Closed-form bounds for a C₂₂H₁₆ hydrocarbon with four hexagons in the Hubbard model

The molecule is C₂₂H₁₆, with the SMILES C=Cc1cc2c(C=C)c3ccccc3cc2c2ccccc12. Its 22 carbons, numbered in that order, have one π orbital each, and the 25 bonds are 1–2–…–8, 9–10–…–22, 3–22, 5–16, 6–9, 9–14 and 17–22. The Hamiltonian is H = −t Σ hᵢⱼ + U Σ nᵢ↑nᵢ↓, where hᵢⱼ = Σσ (c†ᵢσ cⱼσ + h.c.) hops along a bond. Here t = 1 and U = 2.4, so energies are in units of t.

We bracket E₀, the lowest energy of this finite lattice model with 22 π electrons, from the bond graph and its spectrum. Working figures are rounded, while bounds come from interval arithmetic.

Bounds are rounded outwards (lower ones down, upper ones up), and working figures to the nearest. Gaps and percentages come from the printed bounds.

The graph is bipartite, with the 11 atoms 1, 3, 5, 7, 9, 11, 13, 15, 17, 19 and 21 on one sublattice and 11 on the other, so by Lieb's theorem the ground state has spin 0. Its adjacency matrix A has no zero eigenvalues, and the eigenvalues are ±x, where y = x² solves y¹¹ − 25y¹⁰ + 264y⁹ − … − 49 = 0. So x = 2.5444, 2.2307, 1.8239, 1.6946, 1.5529, 1.1931, 1 (three times), 0.6335 and 0.3400. Dropping the repulsion gives E₀ ≥ −2Σx ≥ −30.027.

Langer and Mattis's bound splits H − 13.2 by spin, into two copies of Tσ + 0.6Σsᵢ(nᵢσ − ½), where Tσ is one spin's hopping and sᵢ = 2nᵢ,−σ − 1 = ±1 is conserved. With s the diagonal matrix of those signs, each is at least −½tr√(A² + 0.36 − 0.6(As + sA)). Changing sign on one sublattice reverses only the last term, so by concavity it can be dropped:
E₀ ≥ 13.2 − tr√(A² + 0.36) ≈ 13.2 − 2(2.6142 + 2.3100 + 1.9201 + 1.7977 + 1.6648 + 1.3355 + 3×1.1662 + 0.8725 + 0.6896) = −20.2060, and the certified bound is E₀ ≥ −20.206.

Counting closed walks avoids the eigenvalues. From tr A² = 50, Jensen's inequality gives E₀ ≥ 13.2 − 22√(25/11 + 0.36) ≥ −22.497. The graph has 25 bonds, 36 two-bond paths, 54 three-bond paths, eight three-armed stars and four 6-cycles, so tr A⁴ = 2×25 + 4×36 = 194 and tr A⁶ = 2×25 + 12×36 + 6×54 + 12×8 + 12×4 = 950. The Gauss rule with these moments of y = x² has nodes at the roots of 221y² − 1400y + 1233, 1.0571 and 5.2777, with weights 15.6636 and 6.3364. It can only overestimate √(y + 0.36), whose fourth derivative is negative, so E₀ ≥ −20.492, which recovers 88% of the 2.291 that Jensen lost.

For upper bounds, let the two spins fill the negative levels of −A with opposite staggered potentials ±Δ. At Δ = 0.4, with ω = √(x² + Δ²), each eigenvalue ±x contributes −x²/ω to the hopping energy and Δ/ω to the total staggered moment.

x | eigenvalues | ω | x²/ω | Δ/ω
2.5444 | 2 | 2.5756 | 2.5136 | 0.1553
2.2307 | 2 | 2.2663 | 2.1957 | 0.1765
1.8239 | 2 | 1.8672 | 1.7816 | 0.2142
1.6946 | 2 | 1.7412 | 1.6492 | 0.2297
1.5529 | 2 | 1.6036 | 1.5038 | 0.2494
1.1931 | 2 | 1.2584 | 1.1312 | 0.3179
1.0000 | 6 | 1.0770 | 0.9285 | 0.3714
0.6335 | 2 | 0.7492 | 0.5357 | 0.5339
0.3400 | 2 | 0.5250 | 0.2202 | 0.7619

The hopping energy is −28.6330, and the moment per atom is m = 0.34118. Each atom's double occupancy is (1 − mᵢ²)/4, and uneven moments only lower the total, so this spin-density wave's repulsion is at most 13.2(1 − m²) ≈ 11.6635, and E₀ ≤ −16.969. A self-consistent unrestricted determinant reaches −17.043, with |n↑ − n↓| = 0.63 (8), 0.62 (1), 0.45 (2, 15), 0.44 (4, 7), 0.37 (6, 13), 0.36 (10), 0.34 (3), 0.33 (11, 12, 21), 0.32 (18), 0.30 (5, 19, 20), 0.29 (16), 0.27 (9), 0.26 (14) and 0.25 (17, 22) on the atoms in brackets.

The free determinant Φ can also be mixed with Σ(nᵢ↑ − ½)(nᵢ↓ − ½)Φ. Φ's bond orders pᵢⱼ = (sign A)ᵢⱼ run from 0.430 on 2–3 to 0.895 on 1–2. Before rounding, they have Σp⁴ = 4.234 over all pairs and Σp³ = 6.105 over bonds. By Wick's theorem the new state has norm² v = (22 + 2×4.234)/16 = 1.904, and lies (30.026 + 2×6.105)/(4v) = 5.546 above Φ. This two-state mixture has about −16.826 + 2.773 − √(2.773² + 5.76v), and gives E₀ ≤ −18.372.

With the two-state mixture, −20.206 ≤ E₀ ≤ −18.372, a gap of 10% of that state's binding energy from separate atoms. Redoing the closed-form constructions at other U, with Δ retuned (to 0, the free determinant, for U ≤ 2), gives:

U | E₀ ≥ | ≤ spin-density wave | ≤ two-state mixture | gap to the best of these
0.5 | −27.446 | −27.276 | −27.360 | 0.31%
1 | −25.185 | −24.526 | −24.850 | 1.3%
2 | −21.456 | −19.026 | −20.165 | 6.4%
4 | −16.226 | −11.458 | −11.430 | 42%
8 | −10.513 | −6.100 | 5.364 | 72%
16 | −5.920 | −3.105 | 38.494 | 91%